How much frustration a ferromagnet on the frustrated bilayer kagome lattice survives, J = (−0.5, J₂, −1)

Spins 1/2 sit on the infinite frustrated bilayer kagome lattice. Its 2D cell has six sites (A1 to A6), and A3(−1,1) is A3 shifted by (−1,1) cells. Each cell's 27 bonds form three symmetry classes:
class 1, J₁ = −0.5: A1–A3, A1–A3(−1,1), A1–A5, A1–A5(0,1), A2–A4, A2–A4(1,−1), A2–A6, A2–A6(1,0), A3–A5, A3–A5(1,0), A4–A6, A4–A6(0,1) (in a layer, making separate nets)
class 2, J₂ > 0: A1–A4, A2–A3, A5–A6 (rungs, making dimers)
class 3, J₃ = −1: A1–A2, A1–A2(−1,1), A1–A6, A1–A6(0,1), A2–A5, A2–A5(1,0), A3–A4, A3–A4(1,−1), A3–A6, A3–A6(1,0), A4–A5, A4–A5(0,1) (diagonals between the layers, making a connected net)
H = Σ J Sᵢ·Sⱼ counts each bond once, with ħ = 1. Bound J₂*, the largest J₂ at which the fully polarized state is a ground state.

Bounds are rounded outwards (lower ones down, upper ones up), and a tiny safety margin can shift even round values. Gaps and percentages come from the printed bounds.

Let p₁, p₂, p₃ average the singlet projector Π = 1/4 − S·S by class. A cell's energy exceeds the polarized state's by 6p₁ − 3J₂p₂ + 12p₃. Three spins obey aΠ₁₂ + bΠ₂₃ ≥ Π₁₃/(1/a + 1/b) for a, b > 0, like conductances in series. The path A1–A6(0,1)–A4 spans a class-2 bond. Sharing each ferromagnetic coupling among that path's symmetry copies gives 2 to its one class-1 bond and 4 to its one class-3 bond. So J₂* ≥ 1/(1/2 + 1/4) = 4/3.

To test a magnon, tilt the spins by small angles proportional to u = 0, −1, 1, 0, −1, 1 on A1, A2, A3, A4, A5, A6 in every cell. A bond's Π is then proportional to (Δu)², and by class Σ(Δu)² is 8 × 1² + 4 × 2² = 24, 2 × 2² = 8 and 8 × 1² = 8. So J₂* ≤ (0.5 × 24 + 8)/8 = 5/2 = 2.5.

Each of these optimized states lies below the polarized one for J₂ over its entry, by interval arithmetic.
state | J₂* ≤
two magnons over 3000 nearby relative positions, with Bloch phases (0°, 0°) per cell | 2.351
three magnons over 9000 nearby relative positions, with Bloch phases (0°, 0°) per cell | 2.138
four magnons over 12000 nearby relative positions, with Bloch phases (0°, 0°) per cell | 2.099
one 12-site cluster, repeated by (1,0) (1,−2), with p₂ = 0.99 | 1.460
one 6-site cluster joined by one 4-site and one 2-site gate, repeated by (1,0) (0,1), with p₂ = 0.99 | 1.442

Spread the coefficients of 6p₁ − 3J₂p₂ + 12p₃ over a cluster to make an operator W, perhaps with added terms whose weights cancel over equivalent places. If W ≥ 0, then summing its symmetry copies shows that no state lies below the polarized one, so J₂* ≥ J₂. Here are six of 50 clusters tried with tuned weights, each the best trade-off of bound and simplicity in its size range, except V, picked as a weaker contrast:
I, a tetrahedron: A1, A2, A4, A6
II, a 6-site simplex with two of its twelve neighbours: A1, A2, A3, A4, A5, A6, A5(1,0), A1(1,−1)
III, a tetrahedron with six of its 14 neighbours: A1, A2, A5, A6, A3, A4, A1(1,−1), A2(−1,1), A5(1,0), A6(0,1)
IV, a class-3 bond with eight of its twelve neighbours and two further sites: A1, A2, A3, A4, A5, A6, A5(0,1), A6(1,0), A1(1,−1), A2(−1,1), A1(0,−1), A2(−1,0)
V, A1 with eight of its nine neighbours and four further sites: A1, A3, A5, A5(0,1), A3(−1,1), A2, A6, A6(0,1), A2(−1,1), A3(−1,0), A3(0,1), A5(1,0), A5(−1,1)
VI, a tetrahedron with its ten neighbours: A1, A2, A3, A4, A5, A6, A5(1,0), A5(0,1), A6(1,0), A6(0,1), A1(1,−1), A2(−1,1), A3(−1,1), A4(1,−1)
The table has the best J₂ at which a search by Newton's method certified each, to 0.001, with the number of free weights in brackets.
cluster | sites | equal weights | tuned weights | added pair terms | added four-site terms | gap relative to 1.442 | seconds
I | 4 | 0.999 | 1.394 (1) | none free | none free | 3.3% | 0.1
II | 8 | 1.306 | 1.415 (9) | none free | 1.419 (42) | 1.6% | 0.6
III | 10 | 1.259 | 1.418 (11) | 1.418 (15) | not run | 1.7% | 1
IV | 12 | 1.271 | 1.419 (14) | 1.419 (23) | not run | 1.6% | 4
V | 13 | 1.386 | 1.401 (5) | 1.408 (11) | not run | 2.4% | 4
VI | 14 | 1.404 | 1.419 (11) | 1.421 (15) | not run | 1.5% | 17

At J₂ = 1.41, number the sites of II from 1 to 8 and share out these weights evenly:
Π, class 1, total 6: 2.5 over 1–3, 3–5; 0.6 over 1–5; 0 over 2–4, 2–6; 2.4 over 3–7, 3–8; 0.6 over 4–6; −0.1 over 7–8
Π, class 2, total −4.23: −0.9 over 1–4, 5–6; −3.33 over 2–3
Π, class 3, total 12: 4.6 over 1–2, 2–5; 2.1 over 1–6, 4–5; 4.7 over 2–7, 2–8; 0.6 over 3–4, 3–6
Interval Cholesky factorization proves W ≥ 0.00078 outside the polarized multiplet, where it vanishes, so J₂* ≥ 1.41. The table's 1.415 comes from a separate certificate at that J₂, with the weights tuned to seven decimals.

The best lower bound is the table's entry for VI with added pair terms, whose certificate isn't printed. So 1.421 ≤ J₂* ≤ 1.442. Cluster VI closes 81% of the distance from 4/3 to 1.442. The softest single magnon found would put the threshold at 2.500, which the state of one 6-site cluster joined by one 4-site and one 2-site gate proves too high by at least 1.058.